One biased qubit and one mode with longitudinal coupling

With Pauli matrices X, Y, Z and an untruncated oscillator a, in units of a's quantum,
H = 0.5X + 0.25Z + a†a + 0.5Z(a + a†).
Bound the ground energy E from below, by sums of squares and by constraints on the ground state's moments.

Bounds are rounded outwards (lower ones down, upper ones up). Gaps and percentages come from the printed numbers, unless stated otherwise.

H is real. A Ritz state with up to 6 quanta gives E ≤ −0.71556501, which is S ≈ 0.157 below the uncoupled level at −0.559. Dropping the square A†A with A = 0.5Z + a leaves −0.25 + 0.5X + 0.25Z, so E ≥ −0.8091, a gap of 0.60 S.

Any other squares A†A may be dropped too, if what remains acts on the qubit alone. Letting A combine a, a† and qubit operators of the same symmetry gives −0.7229, closing 92% of that gap. Further terms in A, the best pair first, with the runners-up in brackets:
Xa and Xa†: −0.7177, 98% closed (in their place, the pair with Za would reach about −0.7201 and that with iYa −0.7229).
iYa and iYa†: −0.71585, 99.7% closed (in their place, the pair with Za would reach about −0.71585).

Pruned and rounded, such a certificate is H = R + Σ Qᵢⱼvᵢ†vⱼ, with Q positive semidefinite and given by its lower triangle:
v = (X, iY, Z, a, a†, Xa, Xa†),
Q = [0.075; −0.125, 0.355; −0.095, 0.259, 0.268; 0.037, 0.03, 0.195, 0.497; −0.037, 0.07, 0.056, −0.007, 0.02; −0.017, −0.212, −0.069, 0.009, 0, 0.478; 0.017, −0.037, −0.029, 0, −0.009, 0.007, 0.005].
Expanding reproduces H's terms with oscillators, here up to adjoints:
Za: 0.212 + 0.037 + 0.195 + 0.056 = 0.5
a†a: 0.497 + 0.02 + 0.478 + 0.005 = 1
a: −0.017 + 0.017 = 0
Xa: 0.037 − 0.037 = 0
iYa: −0.03 + 0.07 − 0.069 + 0.029 = 0
a²: −0.007 + 0.007 = 0
Xa†a: 2·0.009 − 2·0.009 = 0
What remains is R = −0.723, so E ≥ −0.723. This short version closes 92% of the first gap.

Allowing every A that is linear in the oscillator is the same as minimizing ⟨H⟩ over moments of degree 2 with all ⟨A†A⟩ ≥ 0, and gives −0.71585. An eigenstate also has ⟨[H, O]⟩ = 0, which that optimum violates. Of the most violated cases, these four gain most, with shares from unrounded bounds:
[H, Xa] = 0.5iY − Xa + 0.5iYa + i(Ya² + Ya†a) has the mean 0.0030. Imposed alone, it closes 1.6% of what is left.
[H, Za] = −0.5 − iYa − Za has the mean 0.0022. Imposed alone, it closes 1.1% of what is left.
[H, iYa] = 0.5X + 0.5Xa − iYa − Za + Xa² + Xa†a has the mean −0.0037. Imposed alone, it closes under 1% of what is left.
[H, Za²] = −a − iYa² − 2Za² has the mean −0.0041. Imposed alone, it closes under 1% of what is left.
A ground state has ⟨O†[H, O]⟩ ≥ 0 as well, since O cannot lower its energy. One case limits the fourth moment:
O = a²: ⟨Za†²a + 2a†²a²⟩ ≤ 0.

In the table O runs over the products whose commutator fits the degree, and ⟨Oᵢ†[H, Oⱼ]⟩ is a positive matrix.
constraints | moments | lower bound | gap/S | time
degree 2: squares | 13 | −0.71585 | 0.0018 | 9 ms
and [H, O] | 13 | −0.71576 | 0.0012 | 10 ms
and O†[H, O] | 13 | −0.71576 | 0.0012 | 10 ms
degree 4: squares alone | 32 | −0.71585 | 0.0018 | 20 ms
and O†[H, O] for O = a² | 32 | −0.7155670 | 1.3e-5 | 10 ms
and [H, O] | 32 | −0.7155666 | 1.0e-5 | 10 ms
and O†[H, O] | 32 | −0.71556505 | 2.5e-7 | 20 ms
Squares of degree 4 alone gain nothing, as their quartic terms cannot cancel. The solver's residuals are bounded with the ground state's ‖aᵏψ‖ ≤ 0.5ᵏ, which follows from taking those powers for O. Maximizing ⟨H⟩ under the last row's constraints gives E ≤ −0.7155650 with no trial state.

With ⟨H⟩ held below the Ritz bound, the sixth row encloses these moments of the equal mixture of ground states:
moment | first row's optimum (uncertified) | proved
⟨X⟩ | −0.721 | [−0.7211, −0.7210]
⟨Z⟩ | −0.588 | [−0.5890, −0.5889]
⟨Za⟩ | −0.340 | [−0.3384, −0.3383]
⟨a²⟩ | 0.170 | [0.1691, 0.1692]
⟨a†a⟩ | 0.131 | [0.1305, 0.1306]